Pairing of 5 active neutrons in the orbits above ⁴⁰Ca: quasi-spin bounds

Above a frozen core, the model keeps five levels (f7/2, p3/2, p1/2, f5/2, g9/2) at ε = 0, 2.1, 4, 6.5, 8.5 MeV, with room for 4, 2, 1, 3, 5 time-reversed pairs. Of the 5 neutrons, one in f5/2 stays unpaired (seniority 1), and its fixed energy 6.5 is left out. With p_j pairs in level j, and S₊ = Σ S_j₊ creating a pair in any state,
H = 4.2 p₂ + 8 p₃ + 13 p₄ + 17 p₅ − G S₊S₋, G = 3 MeV.
Bound the lowest energy E in this sector.

Bounds are rounded outwards (lower ones down, upper ones up), and the terms that go into them to the safe side. Gaps come from the printed numbers, unless stated otherwise.

Blocking leaves Ω = 4, 2, 1, 2, 5 places for 2 pairs. The levels are quasi-spins 2, 1, 1/2, 1, 5/2, with S_j₊S_j₋ = p_j(Ω_j − p_j + 1). The Fermi sea p = (2, 0, 0, 0, 0) gives E ≤ 0 − 3·(2·3) = −18. The total quasi-spin is ≤ 7, so its Casimir gives S₊S₋ ≤ 2·13 = 26 and E ≥ 0 − 3·26 = −78. The state φ that attains 26 fills each level to 1/7, and has energy (1/7)·127.4 − 78 ≤ −59.8.

Cauchy–Schwarz. With weights w = 0.352, 0.157, 0.071, 0.127, 0.293 of sum 1, S₊S₋ ≤ Σ S_j₊S_j₋/w_j, so H ≥ Σ f_j(p_j) with convex f_j:
f₁ = −(3/0.352) p(5 − p), increments −34.1, −17.0, 0, 17.0
f₂ = 4.2 p − (3/0.157) p(3 − p), increments −34.0, 4.2
f₃ = 8 p − (3/0.071) p(2 − p), increments −34.3
f₄ = 13 p − (3/0.127) p(3 − p), increments −34.2, 13.0
f₅ = 17 p − (3/0.293) p(6 − p), increments −34.2, −13.7, 6.8, 27.2, 47.7
The 2 smallest increments end at −34.2 (next: −34.2) and give p = (0, 0, 1, 1, 0), so E ≥ 0 + 0 − 34.26 − 34.25 + 0 ≥ −68.6.

Cooper pairs as bosons. Since p_j ≥ S_j₊S_j₋/Ω_j, Cauchy–Schwarz shows that each pair has at least the energy z, for any z < 0 with G Σ Ω_j/(2ε_j − z) ≤ 1. At z = −34.14 that sum is 3·(4/34.14 + 2/38.34 + 1/42.14 + 2/47.14 + 5/51.14) < 1, so E ≥ 2·(−34.14) ≥ −68.3.

Two-level pieces. Write H as a sum of four pieces, each with one step of the spectrum and a share of G, so that E is at least the sum of their minima. With q pairs above level k, a piece is tridiagonal in q, for two quasi-spins that Perron–Frobenius makes maximal.
k | piece | quasi-spins | q | lowest ≥
1 | 4.2 q − 0.78 S₊S₋ | 2, 5 | 0 to 2 | −14.966
2 | 3.8 q − 0.72 S₊S₋ | 3, 4 | 0 to 2 | −15.039
3 | 5 q − 0.9 S₊S₋ | 7/2, 7/2 | 0 to 2 | −19.292
4 | 4 q − 0.6 S₊S₋ | 9/2, 5/2 | 0 to 2 | −13.446
Piece 1 has diagonal (−4.68, −6.72, −5.64) and off-diagonal −0.78·(√60, √72). Shifted by 14.966, its pivots are 10.3, 4.70, 7.3×10⁻⁵ > 0.
Piece 2 has diagonal (−7.2, −6.28, −2.48) and off-diagonal −0.72·(√80, √84). Shifted by 15.039, its pivots are 7.84, 3.47, 0.0045 > 0.
Piece 3 has diagonal (−10.8, −7.6, −0.8) and off-diagonal −0.9·(√84, √84). Shifted by 19.292, its pivots are 8.49, 3.68, 0.0016 > 0.
Summing all four, E ≥ −62.75.

Barta. No off-diagonal element of H is positive, so E is at least the least local energy Hψ/ψ of any ψ > 0. With the amplitude Π x_j^p_j on each placement of the 2 pairs, Hψ/ψ = Σ 2ε_j p_j − G[2 + (Σ p_j/x_j)(Σ (Ω_j − p_j) x_j)]. For x = 1, 0.8904, 0.8096, 0.7242, 0.6675, the five lowest of the 14 fillings p and the highest are
(0, 2, 0, 0, 0): 8.4 − 3·(2 + 2.24619·9.5955) ≥ −62.260
(0, 0, 0, 0, 2): 34 − 3·(2 + 2.996255·10.0413) ≥ −62.259
(0, 1, 1, 0, 0): 12.2 − 3·(2 + 2.35827·9.6763) ≥ −62.258
(2, 0, 0, 0, 0): 0 − 3·(2 + 2·9.3763) ≥ −62.258
(0, 0, 0, 2, 0): 26 − 3·(2 + 2.76167·9.9279) ≥ −62.253
(1, 0, 0, 0, 1): 17 − 3·(2 + 2.49813·9.7088) ≥ −61.762
So E ≥ −62.260.

The projected BCS state (S₁₊ + 0.89 S₂₊ + 0.81 S₃₊ + 0.72 S₄₊ + 0.67 S₅₊)²|blocked⟩/2! has a squared norm of about 41.7, the t² coefficient of (1 + t)⁴ (1 + 0.7921 t)² (1 + 0.6561 t) (1 + 0.5184 t)² (1 + 0.4489 t)⁵. It has ⟨p⟩ ≈ 0.817, 0.332, 0.139, 0.224, 0.488 and, from unrounded values, Σ 2ε_j⟨p_j⟩ ≤ 13.7156 and ⟨S₊S₋⟩ ≥ 25.26357, so E ≤ 13.7156 − 3·25.26357 ≤ −62.075. Barta's least and greatest local energies Hψ/ψ for a converged ψ > 0 (14 components, 20 ms) give −62.077 ≤ E ≤ −62.076, with ⟨p⟩ ≈ 0.817, 0.333, 0.140, 0.226, 0.483. That upper bound is a gain of 44.076 MeV on the sea, of which this projected state misses 0.0023%.

The column G = 3 gives the gap from each lower bound above to −62.076, as a share of that gain. The other two use their own gains, and retuned, unrounded bounds.
method | G = 0.75 | G = 3 | G = 12 | time
Casimir | 218% | 36% | 7.9% | <1 ms
Cauchy–Schwarz | 14% | 15% | 11% | 50 ms
bosons | 39% | 14% | 7.0% | 0.1 s
two-level pieces | 29% | 1.5% | 0.077% | 60 ms
Barta | 7.0% | 0.42% | 0.021% | 30 ms